Stability against breakup of charges (−3, +3, +1, −1) of masses (5, 1, 1, 1)

Four point charges move in continuous three-dimensional space, with H = Σ pᵢ²/2mᵢ + Σᵢ<ⱼ qᵢqⱼ/rᵢⱼ and ħ = 1. Particles 1 to 4 have charges −3, +3, +1, −1 and masses 5, 1, 1, 1. E is the bottom of the spectrum, at zero total momentum. Labels such as 12 name groups of particles. Is there a bound state, and by how much?

All bounds are rounded outwards (lower ones down, upper ones up). Percentages come from the printed numbers and, except the first trial function's, are rounded down.

By the HVZ theorem the continuum starts at the lowest breakup into two fragments. A trial energy proves binding only against lower bounds on those. A fragment with no attraction counts as 0, and a pair with attraction −g/r and ν = 1/mᵢ + 1/mⱼ has −g²/(2ν). Triples are bounded below by a verified local energy (Barta) or by their pairs. Upper bounds come from Gaussians or from their own breakups. Rounded outwards:
12: g = 9, ν = 1.2, energy −33.75
13: g = 3, ν = 1.2, energy −3.75
24: g = 3, ν = 2, energy −2.25
34: g = 1, ν = 2, energy −0.25
123: [−33.80832, −33.75000], not shown to be below its pair 12
124: [−33.79936, −33.75000], not shown to be below its pair 12
134: [−3.75560, −3.75000], not shown to be below its pair 13
234: [−2.25324, −2.25000], not shown to be below its pair 24

The breakups are:
fragments | their charges | energy
12 + 34 | 0, 0 | −34
124 + 3 | −1, +1 | [−33.79936, −33.75000]
123 + 4 | +1, −1 | [−33.80832, −33.75000]
13 + 24 | −2, +2 | −6
134 + 2 | −3, +3 | [−3.75560, −3.75000]
234 + 1 | +3, −3 | [−2.25324, −2.25000]
14 + 23 | −4, +4 | 0
The lowest is 12 + 34.

A first trial function is exp(−Σ aᵢⱼrᵢⱼ²), with a₁₂ = 16, a₁₃ = 0.012, a₂₄ = 0.0043, a₃₄ = 0.068 and the rest zero. Its kinetic energy is (3/2)Σaν ≈ (3/2)(16 × 1.2 + 0.012 × 1.2 + 0.0043 × 2 + 0.068 × 2) ≈ 29.0. Each ⟨1/r⟩ is √(8/(πΩ)), where Ω is the pair's resistance in a network of conductances aᵢⱼ: Ω₁₂ = 0.06249, Ω₁₃ = 62.33, Ω₁₄ = 68.97, Ω₂₃ = 62.36, Ω₂₄ = 69.00, Ω₃₄ = 14.05. The potential energy is −9 × 6.384 − 3 × 0.2021 + 3 × 0.1921 + 3 × 0.2021 − 3 × 0.1921 − 0.4257 ≈ −57.9. The total, about −28.9, is 15% short of −34.00000.

Sums of such Gaussians, with every aᵢⱼ locally optimized as a random search adds terms, under a growing cap on their widths, give in ball arithmetic the upper bounds U. Margins are relative, and rounded down.
Gaussians | U | margin below −34.00000 | seconds
1 | −28.859 | −15.2% | 0.1
3 | −33.757 | −0.715% | 0.3
8 | −33.975 | −0.0736% | 0.7
20 | −33.99881 | −0.00350% | 1.5
60 | −33.99986 | −4.12×10⁻⁴% | 3.4
200 | −33.99994 | −1.77×10⁻⁴% | 12
With one Gaussian, this search's gain over the function above is lost in the rounding.

The best U stays 6.0×10⁻⁵ above the fragments' upper bound, with ⟨r₂₃⟩ = 120 in the last trial state. So no binding is found, though these bounds don't exclude it. A separate splitting of H into triples gives E ≥ −34.08, so the binding energy is at most 0.0800.